A two-dimensional donor in a disc with a magnetic field: hypervirial bounds

In effective atomic units, H = ½(−i∇ + A)² − 1/r acts in the 2D continuum region r < 8, with ψ = 0 at r = 8. The vector potential A_φ = 0.025r describes a uniform field B = 0.05. States go as e^(imφ). Use moments of the density to locate E, the second level with m = −1, and its force on the wall at r = R = 8, meaning −∂E/∂R at fixed potential. Levels are counted within that sector.

Bounds, including intermediate ones, are rounded outwards (lower ones down, upper ones up). Gaps come from the printed numbers.

Here ½(m/r + A_φ)² = 0.5/r² − 0.025 + 0.0003125r². With r = 8x and e = 128E, u = √r × (radial function) obeys −u″ + Qu = eu, where Q = (3/4)/x² − 16/x − 16/5 + (64/25)x². Let ∫u² dx = 1 and w = u′(1)². For g(0) = 0, the commutator with g∂ + ∂g gives ⟨Dg⟩ = g(1)w, where Dg = ½g‴ + 2(e − Q)g′ − Q′g. So
  g = x: w = 2e + 16⟨1/x⟩ + 32/5 − (256/25)⟨x²⟩
  g = x²: w = 4e⟨x⟩ − (3/2)⟨1/x⟩ + 48 + (64/5)⟨x⟩ − (384/25)⟨x³⟩
  g = x³: w = 6e⟨x²⟩ + 80⟨x⟩ + (96/5)⟨x²⟩ − (512/25)⟨x⁴⟩
  g = x⁴: w = 8e⟨x³⟩ + (15/2)⟨x⟩ + 112⟨x²⟩ + (128/5)⟨x³⟩ − (128/5)⟨x⁵⟩
  g = x⁵: w = 10e⟨x⁴⟩ + 24⟨x²⟩ + 144⟨x³⟩ + 32⟨x⁴⟩ − (768/25)⟨x⁶⟩
  g = x⁶: w = 12e⟨x⁵⟩ + (105/2)⟨x³⟩ + 176⟨x⁴⟩ + (192/5)⟨x⁵⟩ − (896/25)⟨x⁷⟩
  g = x⁷: w = 14e⟨x⁶⟩ + 96⟨x⁴⟩ + 208⟨x⁵⟩ + (224/5)⟨x⁶⟩ − (1024/25)⟨x⁸⟩
  g = x⁸: w = 16e⟨x⁷⟩ + (315/2)⟨x⁵⟩ + 240⟨x⁶⟩ + (256/5)⟨x⁷⟩ − (1152/25)⟨x⁹⟩
If Dg > 0 inside and g(1) ≤ 0, the two sides have opposite signs, so no level has that e. Dg is linear in e, so checking two energies excludes all between. The windows below are placed knowing the levels, from local-energy bounds.

g = x − 40x² + 299x³ − 930x⁴ + 1516x⁵ − 1377x⁶ + 663x⁷ − 132x⁸ has g(1) = 0 and
  x·Dg = e(2x − 160x² + 1794x³ − 7440x⁴ + 15160x⁵ − 16524x⁶ + 9282x⁷ − 2112x⁸) + 76 − (9568/5)x + 16433x² − (1551136/25)x³ + (1228179/10)x⁴ − (3407888/25)x⁵ + (440226/5)x⁶ − (1213728/25)x⁷ + (1064832/25)x⁸ − (678912/25)x⁹ + (152064/25)x¹⁰.
At e = −21 that is 76 − (9778/5)x + 19793x² − (2492986/25)x³ + (2790579/10)x⁴ − (11366888/25)x⁵ + (2175246/5)x⁶ − (6086778/25)x⁷ + (2173632/25)x⁸ − (678912/25)x⁹ + (152064/25)x¹⁰, which stays above 0.15 on 0 < x < 1, coming closest near x = 0.40.
At e = −18 that is 76 − (9748/5)x + 19313x² − (2358436/25)x³ + (2567379/10)x⁴ − (10229888/25)x⁵ + (1927386/5)x⁶ − (5390628/25)x⁷ + (2015232/25)x⁸ − (678912/25)x⁹ + (152064/25)x¹⁰, which stays above 1.2 on 0 < x < 1, coming closest near x = 0.12.
This excludes −21 ≤ e ≤ −18.

g = 4x − 97x² + 582x³ − 1382x⁴ + 1341x⁵ − 1041x⁷ + 780x⁸ − 187x⁹ has g(1) = 0 and
  x·Dg = e(8x − 388x² + 3492x³ − 11056x⁴ + 13410x⁵ − 14574x⁷ + 12480x⁸ − 3366x⁹) + 419/2 − (23152/5)x + (174767/5)x² − (2786664/25)x³ + (3980368/25)x⁴ − (1723584/25)x⁵ − (291494/5)x⁶ + (1362192/25)x⁷ − 10928x⁸ + (796704/25)x⁹ − (179712/5)x¹⁰ + (47872/5)x¹¹.
At e = −13 that is 419/2 − (23672/5)x + (199987/5)x² − (3921564/25)x³ + (7573568/25)x⁴ − (6081834/25)x⁵ − (291494/5)x⁶ + (6098742/25)x⁷ − 173168x⁸ + (1890654/25)x⁹ − (179712/5)x¹⁰ + (47872/5)x¹¹, which stays above 0.34 on 0 < x < 1, coming closest near x = 0.47.
At e = −10 that is 419/2 − (23552/5)x + (194167/5)x² − (3659664/25)x³ + (6744368/25)x⁴ − (5076084/25)x⁵ − (291494/5)x⁶ + (5005692/25)x⁷ − 135728x⁸ + (1638204/25)x⁹ − (179712/5)x¹⁰ + (47872/5)x¹¹, which stays above 0.15 on 0 < x < 1, coming closest near x = 0.54.
This excludes −13 ≤ e ≤ −10.

g = −38x³ + 421x⁴ − 1900x⁵ + 4558x⁶ − 6324x⁷ + 5109x⁸ − 2238x⁹ + 412x¹⁰ has g(1) = 0 and
  x·Dg = e(−228x³ + 3368x⁴ − 19000x⁵ + 54696x⁶ − 88536x⁷ + 81744x⁸ − 40284x⁹ + 8240x¹⁰) + (235/2)x² + (4112/5)x³ − (117637/5)x⁴ + (3377056/25)x⁵ − (3464749/10)x⁶ + (2320464/5)x⁷ − (9193898/25)x⁸ + (6384256/25)x⁹ − (5226368/25)x¹⁰ + (572928/5)x¹¹ − (580096/25)x¹².
At e = 17 that is (235/2)x² − (15268/5)x³ + (168643/5)x⁴ − (4697944/25)x⁵ + (5833571/10)x⁶ − (5205096/5)x⁷ + (25547302/25)x⁸ − (10736444/25)x⁹ − (1724368/25)x¹⁰ + (572928/5)x¹¹ − (580096/25)x¹², which stays above 0.14x² on 0 < x < 1, coming closest near x = 0.68.
At e = 19 that is (235/2)x² − (17548/5)x³ + (202323/5)x⁴ − (5647944/25)x⁵ + (6927491/10)x⁶ − (6090456/5)x⁷ + (29634502/25)x⁸ − (12750644/25)x⁹ − (1312368/25)x¹⁰ + (572928/5)x¹¹ − (580096/25)x¹², which stays above 1.2x² on 0 < x < 1, coming closest near x = 0.68.
This excludes 17 ≤ e ≤ 19.

Local-energy bounds show that the second level is the only one between e = −10 and 17, with the next Δ ≈ 49.1 higher. For each degree of g, linear programs extend chains of excluded windows inwards from those two values until the steps become small, each aimed part of the way to the known level and checked exactly. On what is left, any g with g(1) = 1 puts w between the extremes of Dg.
degree | new windows | e ≥ | e ≤ | gap/Δ | w ≥ | w ≤ | seconds
4 | 0 | −10 | 17 | 0.55 | – | – | 0.05
6 | 0 | −10 | 17 | 0.55 | – | – | 0.07
8 | 0 | −10 | 17 | 0.55 | – | – | 0.1
10 | 11 | 0.0 | 9.2 | 0.19 | 47 | 67 | 0.4
12 | 32 | 1.8 | 3.0 | 0.024 | 51.0 | 53.5 | 1
14 | 6 | 1.87 | 2.75 | 0.018 | 51.0 | 53.0 | 0.4
16 | 7 | 2.15 | 2.58 | 0.0088 | 51.68 | 52.60 | 0.6
The best of these give 0.0167 ≤ E ≤ 0.0202, and the force w/(2R³) = w/1024 lies between 0.05046 and 0.05137.

The eigenfunction has e ≈ 2.49, ⟨1/x⟩ ≈ 2.795, ⟨x⟩ ≈ 0.5489 and ⟨x²⟩ ≈ 0.3599 (uncertified), so the first relation reads w ≈ 4.98 + 44.72 + 6.40 − 3.69 ≈ 52.4.